24 particles with the Gaussian core exp(−4r²) in a periodic 3D cell

24 identical classical particles lie in a periodic cell of volume 24, which is a cube. They and their images interact by v(r) = exp(−4r²). Enclose e₀, the least value of the energy per particle e.

Bounds are rounded outwards (lower ones down, upper ones up). Gaps come from the printed bounds.

The edges are 2.884, 2.884, 2.884, and the wave exp(2πik·x) with indices (n₁ n₂ n₃) has k² = q/8.32, where q = n₁² + n₂² + n₃². Take Ewald's split v = s + w with s = v and w = 0, as this Gaussian is narrow, and let a hat denote the Fourier transform. Then e = b + ½ Σ s(r) + ½ Σ m ŵ(k). The first sum is over a particle's partners and images, averaged over particles, and the second over k ≠ 0, with m = |Σ exp(2πik·x)|²/576. The constant is b = [ŵ(0) − w(0)]/2 = 0. Both sums are nonnegative, so e₀ ≥ 0.

A Bravais lattice fits if its reciprocal basis has integer indices with determinant ±24. The best found are:
basis | q | first three r (partners) | ½ Σ s | e, at most
(2 −1 2) (0 3 0) (1 −1 −3) | 9, 9, 11 | 1.02 (2), 1.14 (8), 1.178 (2) | 0.04171 | 0.04171
(2 −1 −2) (0 3 0) (1 0 3) | 9, 9, 10 | 1.02 (2), 1.034 (2), 1.14 (4) | 0.04455 | 0.04455
(2 0 −2) (1 1 3) (1 3 −1) | 8, 11, 11 | 1.02 (4), 1.178 (6), 1.317 (4) | 0.04489 | 0.04489
(0 2 −2) (3 −1 1) (1 2 2) | 8, 11, 9 | 1.02 (4), 1.14 (4), 1.178 (2) | 0.046893 | 0.04690
The best of 304 numerical descents is lower by 0.00039. A particle's nearest partners average 6 at 1.08 and 6 at 1.18, and its verified energy gives e₀ ≤ 0.04132.

Following Delsarte and Yudin, move a function g(x) = Σ g_k cos(2πk·x)/24 from the first sum to the second. Both stay nonnegative if g lies below s summed over images and g_k ≥ −ŵ(k), and the bound rises by [g₀ − g(0)]/2. Linear programs find g, and Taylor bounds on boxes prove the inequality. Gaps are relative to the 0.0413 between b and the upper bound. The relaxed (dual) optimum can give an unused wave an impossible m ≤ −0.002, and the first with k² < 5.5 is named.
q up to | waves | lower bound | gap | violated | seconds
3 | 26 | 0.0106 | 74% | m(2 0 0) = −0.67 | 0.2
6 | 80 | 0.03543 | 14% | m(2 2 0) = −0.17 | 0.5
10 | 146 | 0.03627 | 12% | m(3 2 2) = −0.20 | 0.4
20 | 388 | 0.03773 | 8.7% | m(3 3 2) = −0.087 | 0.8
30 | 738 | 0.03826 | 7.4% | m(5 2 2) = −0.077 | 1.6
40 | 1044 | 0.03831 | 7.3% | m(4 4 3) = −0.056 | 1.8
So 0.03831 ≤ e₀ ≤ 0.04132.

Some waves of the best certificate, with m averaged over those related by symmetry (uncertified; 0 means zero within the solvers' tolerance):
indices | number | q | k | g_k | m, relaxed | m, trial
(1 0 0) | 6 | 1 | 0.347 | 0.174 | 0 | 0
(1 1 0) | 12 | 2 | 0.490 | 0.112 | 0 | 0
(1 1 1) | 8 | 3 | 0.600 | 0.0700 | 0 | 0
(2 0 0) | 6 | 4 | 0.693 | 0.0402 | 0 | 0
(2 1 0) | 24 | 5 | 0.775 | 0.0231 | 0 | 0
(2 1 1) | 24 | 6 | 0.849 | 0.0118 | 0 | 0
(2 2 0) | 12 | 8 | 0.981 | 0.0014 | 0 | 0.13
(2 2 1) | 24 | 9 | 1.040 | 0 | 0.064 | 0
(3 0 0) | 6 | 9 | 1.040 | 0 | 0.038 | 0
(3 1 0) | 24 | 10 | 1.096 | 0 | 0.098 | 0
(3 1 1) | 24 | 11 | 1.150 | 0 | 0.18 | 0.38
(2 2 2) | 8 | 12 | 1.201 | 0 | 0.34 | 0.25
(3 2 0) | 24 | 13 | 1.250 | 0 | 0.10 | 0
(3 2 1) | 48 | 14 | 1.297 | 0 | 0.0016 | 0
Over all waves, and from unrounded values, the trial's ½ Σ (ŵ + g_k) m is 40% of the gap, with 36% from (2 2 0), and its pairs' s − g is the rest.

The infinite fcc crystal has e = 0.03898. That lies within the enclosure, so no frustration is proved.